From DQG towards DQG+T1+T2, one inequality at a time: CaH₂⁻, (5e, 6o)

The model geometry is C2v, with these bond lengths in Å: each Ca–H 2.10. Angle: H1–Ca–H2 124°. H is the Coulomb Hamiltonian of 5 electrons in the 6 natural orbitals of a ²A₁ CASSCF/cc-pVTZ solution, with 9 inner orbitals (5 a₁, 2 b₁, 2 b₂) kept full. This finite model is defined by its integrals in double precision, and its lower bounds say nothing about the continuum.

Orbitals (C2v labels; main atomic weights; outer means beyond the valence shells):
1 (a₁): σ(Ca–H); H 1s 68%, Ca 4s 28%
2 (b₂): σ(Ca–H); H 1s 87%, Ca 4p 9%
3 (a₁): on Ca; Ca 4s 39%, Ca 4p 38%, non-valence 16%
4 (a₁): σ*(Ca–H); Ca 4p 29%, Ca 4s 25%, H 1s 23%, non-valence 23%
5 (b₂): σ*(Ca–H); Ca 4p 54%, H 1s 12%, non-valence 34%
6 (b₁): outer H p

The determinant Φ with occupations |221000⟩ and unpaired spins up lies at −677.8925 hartree. E is H's lowest doublet eigenvalue, in millihartree (mEh) from there, and −E will be called the correlation energy. Starting from the DQG lower bound, how much does each short violated inequality of type T1 or T2 buy?

Energy bounds are rounded outwards (lower ones down, upper ones up). The gaps and percentages that follow come from the printed numbers.

⟨H⟩ is linear in the one- and two-electron density matrices (the moments), so its minimum under conditions that every state obeys is a lower bound, here certified in interval arithmetic. The minimizing moments are called the optimum. With annihilators a, occupations n = a†a and their total N, ⟨B†B⟩ ≥ 0 for any linear combination B of monomials aa (D), a†a† (Q) or a†a (G). For aaa (T1) or a†aa (T2), the three-electron terms cancel in ⟨B†B + BB†⟩ ≥ 0. With S_z = S = 1/2, the sum rules are ⟨X(N↑ − 3)⟩ = ⟨X(N↓ − 2)⟩ = ⟨XS₊⟩ = 0 for X = 1 or a†a.

Full CI (59 ²A₁ functions) gives a state Ψ with the leading weights |221000⟩ 0.969, |111110⟩ 0.013, |201200⟩ 0.0049, |021200⟩ 0.0035, |201020⟩ 0.0032, |021020⟩ 0.0023 and occupations 1.971, 1.966, 1.001, 0.032, 0.026, 0.003. Ψ proves E ≤ −32.7594 and is numerically exact, so a lower bound's gap to that is its own slack. DQG gives E ≥ −33.097, a gap of 1.0% of the correlation energy, and DQG+T1+T2 gives E ≥ −32.7606 (0.0037%, in 0.9 s). Each step below finds a few monomials that expose a violation in the last optimum, imposes the condition on all their combinations (a small block of its matrix), and minimizes again. Progress is given as a share of the way from DQG to DQG+T1+T2. Moments are uncertified, and those of the DQG optimum include the occupations 1.972, 1.965, 1.001, 0.033, 0.026, 0.004.

Step 1. The optimum violates T2 on orbitals 1, 2 [σ(Ca–H)]. For B = a†₂↑a₂↓a₁↓ (braces are anticommutators), {B†, B} = n₁↓(1−n₂↑)n₂↓ + (1−n₁↓)n₂↑(1−n₂↓) = n₂↑ − n₁↓n₂↑ + n₁↓n₂↓ − n₂↑n₂↓ has the rounded mean 0.0000 in Ψ, but −0.0005 in that optimum. Then E ≥ −33.096, up by 0.001, and 0.3% of the way.

Step 2. The optimum violates T1 on orbitals 1 [σ(Ca–H)] and 4, 5 [σ*(Ca–H)]. For B = a₅↑a₄↑a₁↓, {B†, B} = n₁↓n₄↑n₅↑ + (1−n₁↓)(1−n₄↑)(1−n₅↑) = 1 − n₁↓ − n₄↑ − n₅↑ + n₁↓n₄↑ + n₁↓n₅↑ + n₄↑n₅↑ has the mean 0.0008 in Ψ, but −0.0005 in that optimum. Then E ≥ −33.094, up by 0.002, and 0.9% of the way.

Step 3. The optimum violates T2 on orbitals 3 [on Ca] and 4, 5 [σ*(Ca–H)]. Take B₁ = a†₅↑a₅↓a₃↓ and B₂ = a†₅↑a₅↓a₄↓.
rounded mean of | Ψ | after step 2
{B₁†, B₁} = n₃↓(1−n₅↑)n₅↓ + (1−n₃↓)n₅↑(1−n₅↓) = n₅↑ − n₃↓n₅↑ + n₃↓n₅↓ − n₅↑n₅↓ | 0.00688 | 0.00683
{B₂†, B₂} = n₄↓(1−n₅↑)n₅↓ + (1−n₄↓)n₅↑(1−n₅↓) | 0.00077 | 0.00042
{B₁†, B₂} = [(1−n₅↑)n₅↓ − n₅↑(1−n₅↓)]a†₃↓a₄↓ = −(n₅↑ − n₅↓)a†₃↓a₄↓ | 0.00227 | 0.00229
In the last column the cross term's size exceeds the Cauchy–Schwarz limit √(0.00683×0.00042) = 0.00169. For B = B₁ − 3B₂, ⟨B†B + BB†⟩ = 0.00683 + 9×0.00042 − 6×0.00229 = −0.00313, against 0.00019 in Ψ. Then E ≥ −33.093, up by 0.001, and 1.2% of the way.

Step 4. The optimum violates T2 on orbitals 3 [on Ca], 4 [σ*(Ca–H)] and 6 [outer H p]. Take B₁ = a†₆↑a₄↓a₃↑ and B₂ = a†₆↑a₃↓a₃↑.
rounded mean of | Ψ | after step 3
{B₁†, B₁} = n₃↑n₄↓(1−n₆↑) + (1−n₃↑)(1−n₄↓)n₆↑ = n₆↑ + n₃↑n₄↓ − n₃↑n₆↑ − n₄↓n₆↑ | 0.01515 | 0.01449
{B₂†, B₂} = n₃↑n₃↓(1−n₆↑) + (1−n₃↑)(1−n₃↓)n₆↑ | 0.00168 | 0.00126
{B₁†, B₂} = [n₃↑(1−n₆↑) − (1−n₃↑)n₆↑]a†₄↓a₃↓ = (n₃↑ − n₆↑)a†₄↓a₃↓ | −0.00499 | −0.00477
In the last column the cross term's size exceeds the Cauchy–Schwarz limit √(0.01449×0.00126) = 0.00427. For B = B₁ + 3B₂, ⟨B†B + BB†⟩ = 0.01449 + 9×0.00126 − 6×0.00477 = −0.00279, against 0.00033 in Ψ. Then E ≥ −33.080, up by 0.013, and 5.1% of the way.

Step 5. The optimum violates T1 on orbitals 1, 2 [σ(Ca–H)], 4, 5 [σ*(Ca–H)] and 6 [outer H p]. Take B₁ = a₆↓a₅↑a₁↑ and B₂ = a₆↓a₄↑a₂↑.
rounded mean of | Ψ | after step 4
{B₁†, B₁} = n₁↑n₅↑n₆↓ + (1−n₁↑)(1−n₅↑)(1−n₆↓) = 1 − n₁↑ − n₅↑ − n₆↓ + n₁↑n₅↑ + n₁↑n₆↓ + n₅↑n₆↓ | 0.00715 | 0.00608
{B₂†, B₂} = n₂↑n₄↑n₆↓ + (1−n₂↑)(1−n₄↑)(1−n₆↓) | 0.00687 | 0.00596
{B₁†, B₂} = [n₆↓ + (1−n₆↓)]a†₁↑a†₅↑a₄↑a₂↑ = a†₁↑a†₅↑a₄↑a₂↑ | −0.00700 | −0.00623
In the last column the cross term's size exceeds the Cauchy–Schwarz limit √(0.00608×0.00596) = 0.00602. For B = B₁ + B₂, ⟨B†B + BB†⟩ = 0.00608 + 0.00596 − 2×0.00623 = −0.00042, against 0.00002 in Ψ. Then E ≥ −33.067, up by 0.013, and 8.9% of the way.

Step 6. The optimum violates T1 on orbitals 1, 2 [σ(Ca–H)], 4, 5 [σ*(Ca–H)] and 6 [outer H p]. Take B₁ = a₆↓a₅↑a₂↑ and B₂ = a₆↓a₄↑a₁↑.
rounded mean of | Ψ | after step 5
{B₁†, B₁} = n₂↑n₅↑n₆↓ + (1−n₂↑)(1−n₅↑)(1−n₆↓) = 1 − n₂↑ − n₅↑ − n₆↓ + n₂↑n₅↑ + n₂↑n₆↓ + n₅↑n₆↓ | 0.00874 | 0.00818
{B₂†, B₂} = n₁↑n₄↑n₆↓ + (1−n₁↑)(1−n₄↑)(1−n₆↓) | 0.00599 | 0.00542
{B₁†, B₂} = [n₆↓ + (1−n₆↓)]a†₂↑a†₅↑a₄↑a₁↑ = a†₂↑a†₅↑a₄↑a₁↑ | −0.00723 | −0.00690
In the last column the cross term's size exceeds the Cauchy–Schwarz limit √(0.00818×0.00542) = 0.00666. For B = 3B₁ + 4B₂, ⟨B†B + BB†⟩ = 9×0.00818 + 16×0.00542 − 24×0.00690 = −0.00526, against 0.00098 in Ψ. Then E ≥ −33.044, up by 0.023, and 16% of the way.

Step 7. The optimum violates T2 on orbitals 3 [on Ca], 4 [σ*(Ca–H)] and 6 [outer H p]. Take B₁ = a†₄↑a₆↓a₃↓ and B₂ = a†₆↑a₄↓a₃↓.
rounded mean of | Ψ | after step 6
{B₁†, B₁} = n₃↓(1−n₄↑)n₆↓ + (1−n₃↓)n₄↑(1−n₆↓) = n₄↑ − n₃↓n₄↑ + n₃↓n₆↓ − n₄↑n₆↓ | 0.01559 | 0.01525
{B₂†, B₂} = n₃↓n₄↓(1−n₆↑) + (1−n₃↓)(1−n₄↓)n₆↑ | 0.00146 | 0.00078
{B₁†, B₂} = −[n₃↓ + (1−n₃↓)]a†₆↑a†₆↓a₄↓a₄↑ = −a†₆↑a†₆↓a₄↓a₄↑ | −0.00353 | −0.00388
In the last column the cross term's size exceeds the Cauchy–Schwarz limit √(0.01525×0.00078) = 0.00345. For B = B₁ + 4B₂, ⟨B†B + BB†⟩ = 0.01525 + 16×0.00078 − 8×0.00388 = −0.00331, against 0.01071 in Ψ. Then E ≥ −33.041, up by 0.003, and 17% of the way.

Step 8. The optimum violates T2 on orbitals 1, 2 [σ(Ca–H)] and 3 [on Ca]. Take B₁ = a†₂↓a₃↑a₁↑ and B₂ = a†₁↓a₂↑a₁↑.
rounded mean of | Ψ | after step 7
{B₁†, B₁} = n₁↑(1−n₂↓)n₃↑ + (1−n₁↑)n₂↓(1−n₃↑) = n₂↓ − n₁↑n₂↓ + n₁↑n₃↑ − n₂↓n₃↑ | 0.00931 | 0.00942
{B₂†, B₂} = n₁↑(1−n₁↓)n₂↑ + (1−n₁↑)n₁↓(1−n₂↑) | 0.00044 | 0.00010
{B₁†, B₂} = [n₁↑ + (1−n₁↑)]a†₁↓a†₃↑a₂↓a₂↑ = a†₁↓a†₃↑a₂↓a₂↑ | 0.00191 | 0.00178
In the last column the cross term's size exceeds the Cauchy–Schwarz limit √(0.00942×0.00010) = 0.00097. For B = B₁ − 4B₂, ⟨B†B + BB†⟩ = 0.00942 + 16×0.00010 − 8×0.00178 = −0.00322, against 0.00107 in Ψ. Then E ≥ −33.039, up by 0.002, and 17% of the way.

Some later steps, taken in the same way:
step | type | the block's lowest eigenvalue | E ≥ | of the way | gap over −E
10 | T2 | −0.00011 | −33.038 | 18% | 0.85%
15 | T1 | −0.000054 | −33.032 | 19% | 0.83%
20 | T1 | −0.000038 | −33.016 | 24% | 0.78%
30 | T2 | −0.00010 | −33.009 | 26% | 0.76%
40 | T2 | −0.000017 | −33.003 | 28% | 0.74%

At step 10, withdrawing the block of step 1, 2, 3, 4, 5, 6, 7 or 8 would cost under 0.001, under 0.001, 0.003, 0.001, 0.030, 0.024, 0.004 or 0.003 mEh. After step 40, the whole matrices still have an eigenvalue of −0.00080 in T1 and −0.0012 in T2.